Blume–Capel model on the cubic lattice of linked octahedra, with J₁, J₂, J₃ and D

The infinite cubic lattice of linked octahedra consists of the integer points (x, y, z) with exactly two coordinates divisible by 3, with metric R² = x² + y² + z². Each site has a spin S = 0 or ±1, and H = Σ J SᵢSⱼ + Σ D Sᵢ², counting each pair once, with couplings labelled by symmetry class.

class | R² | example | pairs per site
1 | 1 | (1,0,0) to (2,0,0) | 1/2
2 | 2 | (1,0,0) to (0,1,0) | 2
3 | 4 | (−1,0,0) to (1,0,0) | 1/2

Bound the ground-state energy per site, E₀, for (J₁, J₂, J₃, D) = (4, −1, 2, 2), (−3, 2, 1, 1) and (5, −1, 1, 1).

With spatial averages Q = ⟨S²⟩ and C = ⟨SᵢSⱼ⟩, the energy per site is E = (1/2)J₁C₁ + 2J₂C₂ + (1/2)J₃C₃ + DQ. An inequality that holds in every state of a small cluster can be averaged over all the cluster's symmetry images. That makes it a linear constraint on these moments in any configuration, periodic or not. Below, a, b, c, … are the values on a cluster's sites, in order, and brackets give the classes of their pairs. Each step adds a constraint that the last optimum violates, and minimizes E again. The steps were picked from a wider search, with the final certificate known.

For (4, −1, 2, 2), E = 2Q + 2C₁ − 2C₂ + C₃. Term by term, E ≥ −5 at the moments (Q, C₁, C₂, C₃) = (0, −1, 1, −1).
On the pair a (1,0,0), b (0,1,0) [in class 2], the integer N = a−b has ⟨N⟩ = 0 and ⟨N²⟩ = 2Q − 2C₂, so N(N−1) ≥ 0 gives L₁ = Q − C₂ ≥ 0. It was −1 at the last optimum; now linear programming gives E ≥ −3 at (0, −1, 0, −1).
On (1,0,0), (2,0,0) [in class 1], a² + b² + 2ab ≥ 0 in all 3² states, so L₂ = Q + C₁ ≥ 0. It was −1, but (1, −1, 1, −1) still reaches −3.
On the right triangle a (−1,0,0), b (1,0,0), c (0,1,0) [ac, bc in class 2; ab in 3], (2c−a−b)(2c−a−b−1) ≥ 0 gives L₃ = 3Q − 4C₂ + C₃ ≥ 0. It was −2; now E ≥ −2 at (1, −1, 1/2, −1).
On the sites of L₃, ab − ac − bc ≥ −1 in all 3³ states, so L₄ = 1 − 2C₂ + C₃ ≥ 0. It was −1; now E ≥ −1 at (1/3, −1/3, 0, −1).
The certificate is E + 1 = 2L₂ + L₄, in which no term is negative. From above, a search of periodic cells suggests S = −1 where x + y + z ≡ 2 mod 3; otherwise S = +1 (6-site cell). Per cell SᵢSⱼ sums to −3 over 3, 0 over 12 and −3 over 3 pairs, and the moments are (1, −1, 0, −1), so E₀ = −1.
Relative to the ordering energy (a uniformly random configuration’s energy minus this one’s), 4/3 + 1 = 7/3, the gap went 171%, 86%, 86%, 43%, 0, and dropping one constraint reopens it to 64% (L₂) or 43% (L₄).

For (−3, 2, 1, 1), E = Q − (3/2)C₁ + 4C₂ + (1/2)C₃. With L₁ to L₄, E ≥ −6 at (0, 1, −1, −1).
On the sites of L₂, (a−b)(a−b−1) ≥ 0 gives L₅ = Q − C₁ ≥ 0. It was −1; now E ≥ −5 at (1, 1, −1, −1).
On (1,0,0), (0,1,0), (0,0,1) [all pairs in class 2], ab + ac + bc ≥ −1 in all 3³ states, so L₆ = 1 + 3C₂ ≥ 0. It was −2; now E ≥ −7/3 at (1, 1, −1/3, −1).
On the sites of L₃, ab + ac + bc ≥ −1 in all 3³ states, so L₇ = 1 + 2C₂ + C₃ ≥ 0. It was −2/3; now E ≥ −2 at (1, 1, −1/3, −1/3).
On a (0,−1,0), b (−1,0,0), c (1,0,0), d (0,1,0), e (0,0,1), add these lines, whose means follow the arrows:
  ab + ac + ae + bd + be + cd + ce + de → 8C₂
  ad + bc → 2C₃
Over 3⁵ states the least sum is −2, so L₈ = 1 + 4C₂ + C₃ ≥ 0. It was −2/3; now E ≥ −5/3 at (1, 1, −1/3, 1/3).
The certificate is E + 5/3 = L₅ + (2/3)L₆ + (1/2)L₈ + (1/2)(1 − C₁). Take S = −1 at (0,0,−1), (1,0,0), (2,0,0), (0,0,1), (0,0,2), (0,0,4); otherwise S = +1, with periods (3,3,0), (3,0,3), (0,3,3) (12-site cell). Per cell SᵢSⱼ sums to 6 over 6, −8 over 24 and 2 over 6 pairs, which matches the optimum, so E₀ = −5/3.
Relative to the ordering energy, 2/3 + 5/3 = 7/3, the gap went 186%, 143%, 29%, 14%, 0, and dropping one constraint reopens it to 43% (L₅), 14% (L₆) or 14% (L₈). For general couplings the multipliers are D on L₅, (2J₂ − 2J₃)/3 on L₆, J₃/2 on L₈ and (−J₁ − 2D)/2 on (1 − C₁). Varying J₂ alone, the proof holds for J₂ ≥ 1. Below 1 the structure is beaten by S = −1 where x − y + z ≡ 1, 2 mod 6; otherwise S = +1 (12-site cell), with moments (1, 1, 0, −1).

For (5, −1, 1, 1), E = Q + (5/2)C₁ − 2C₂ + (1/2)C₃. With L₁ to L₈, E ≥ −3 at (1, −1, 1, 1).
The certificate is E + 3 = L₁ + (1/2)L₄ + (5/2)(1 + C₁). Take S = −1 where x + y + z ≡ 0 mod 2; otherwise S = +1 (12-site cell). Per cell SᵢSⱼ sums to −6 over 6, 24 over 24 and 6 over 6 pairs, which matches the optimum, so E₀ = −3.
For general couplings the multipliers are −2J₂ − J₃ on L₁, 2J₂ + J₃ + D on L₂, J₃/2 on L₄ and (J₁ − 4J₂ − 2J₃ − 2D)/2 on (1 + C₁). Varying J₂ alone, the proof holds for −1 ≤ J₂ ≤ −1/2. Above −1/2 the structure is beaten by S = −1 where x + y + z ≡ 2 mod 3; otherwise S = +1 (6-site cell), with moments (1, −1, 0, −1).

The searches whose results were kept took 0.3 s.